Ranking 4 shapes of H₇⁶⁺

Shape I: Sites 1–7 are fixed in the xy plane at (0,2), (1,1), (2,0), (3,1), (4,0), (5,1) and (6,2), with x in units of 0.55 and y in units of 0.55√3.
Shape II: Sites 1–7 are fixed in the xy plane at (0,1), (0,3), (1,2), (2,1), (2,3), (3,0) and (3,4), with x in units of 0.55 and y in units of 0.55√3.
Shape III: Sites 1–7 are fixed in the xy plane at (0,1), (0,3), (2,1), (2,3), (3,0), (3,2) and (3,4), with x in units of 0.55 and y in units of 0.55√3.
Shape IV: Sites 1–7 are fixed in the xy plane at (0,0), (1,1), (2,2), (3,1), (4,0), (5,1) and (6,0), with x in units of 0.55 and y in units of 0.55√3.
Each site holds a proton. An electron in ℝ³ has H = −½Δ − Σ Zᵢ/rᵢ in atomic units, Zᵢ being the 7 charges and rᵢ its distances to them. How do I, II, III and IV rank by the ground energy E, and by E + U with the nuclear repulsion U?

Bounds are rounded outwards (lower ones down, upper ones up). Differences and the percentage come from the printed bounds.

First, each one's point group, its repulsion, and the upper bound from an atomic orbital exp(−Zᵢrᵢ) on the best site:
I (C₂v): U = 9/1.1 + 4/√3.63 + 3/2.2 + 4/√8.47 + 1/3.3 is in [13.3223, 13.3224]. Site 4 feels the potential 4/1.1 + 2/1.91 ≈ 4.68, and gives E ≤ −4.27.
II (C₂v): U = 8/1.1 + 4/√3.63 + 4/2.2 + 2/√8.47 + 2/3.3 + 1/√14.52 is in [12.7460, 12.7461]. Site 3 feels the potential 4/1.1 + 2/2.2 ≈ 4.55, and gives E ≤ −4.16.
III (C₂v): U = 6/1.1 + 8/√3.63 + 2/2.2 + 2/√8.47 + 2/3.3 + 1/√14.52 is in [12.1182, 12.1183]. Site 3 feels the potential 3/1.1 + 1/1.91 + 1/2.2 + 1/2.91 ≈ 4.05, and gives E ≤ −3.86.
IV (Cs): U = 9/1.1 + 4/√3.63 + 4/2.2 + 3/√8.47 + 1/3.3 is in [13.4332, 13.4333]. Site 4 is as in I.

By Lieb's monotonicity theorem, E can't fall if none of the 21 distances shrinks. No matching of equal nuclei does that for any two of I, II, III and IV.

Write E = −k²/2. Relative to −½Δ + k²/2, each k/rᵢ has the eigenvalue 1/n on the nth shell of Sturmians (hydrogen orbitals with exponent k) about its site. Raising these to 1/(N+1) past shell N can only strengthen the attraction, and dropping them only weaken it, so finite matrices enclose E (Birman–Schwinger). The table has these enclosures, and how many of the 6 pairs they order.
N | I | II | III | IV | by E | by E+U | time
2 | [−5.76, −3.44] | [−5.62, −3.22] | [−5.41, −3.00] | [−5.71, −3.38] | 0 | 0 | 40 ms
4 | [−5.09, −4.69] | [−4.89, −4.45] | [−4.64, −4.27] | [−5.03, −4.69] | 2 | 4 | 60 ms
6 | [−5.031, −4.974] | [−4.825, −4.754] | [−4.584, −4.522] | [−4.984, −4.933] | 5 | 6 | 0.2 s
9 | [−5.022, −5.009] | [−4.814, −4.799] | [−4.573, −4.559] | [−4.975, −4.963] | 6 | 6 | 1.0 s

With the best bounds above, the differences in E are IV − I in [0.034, 0.059], II − IV in [0.149, 0.176] and III − II in [0.226, 0.255]. So I < IV < II < III. The widest enclosure is 3.4% of the least difference between I and III, 0.436. Despite a smaller U, I binds the electron better than IV. The differences in E + U are II − III in [0.372, 0.402], I − II in [0.353, 0.382] and IV − I in [0.144, 0.170]. So III < II < I < IV.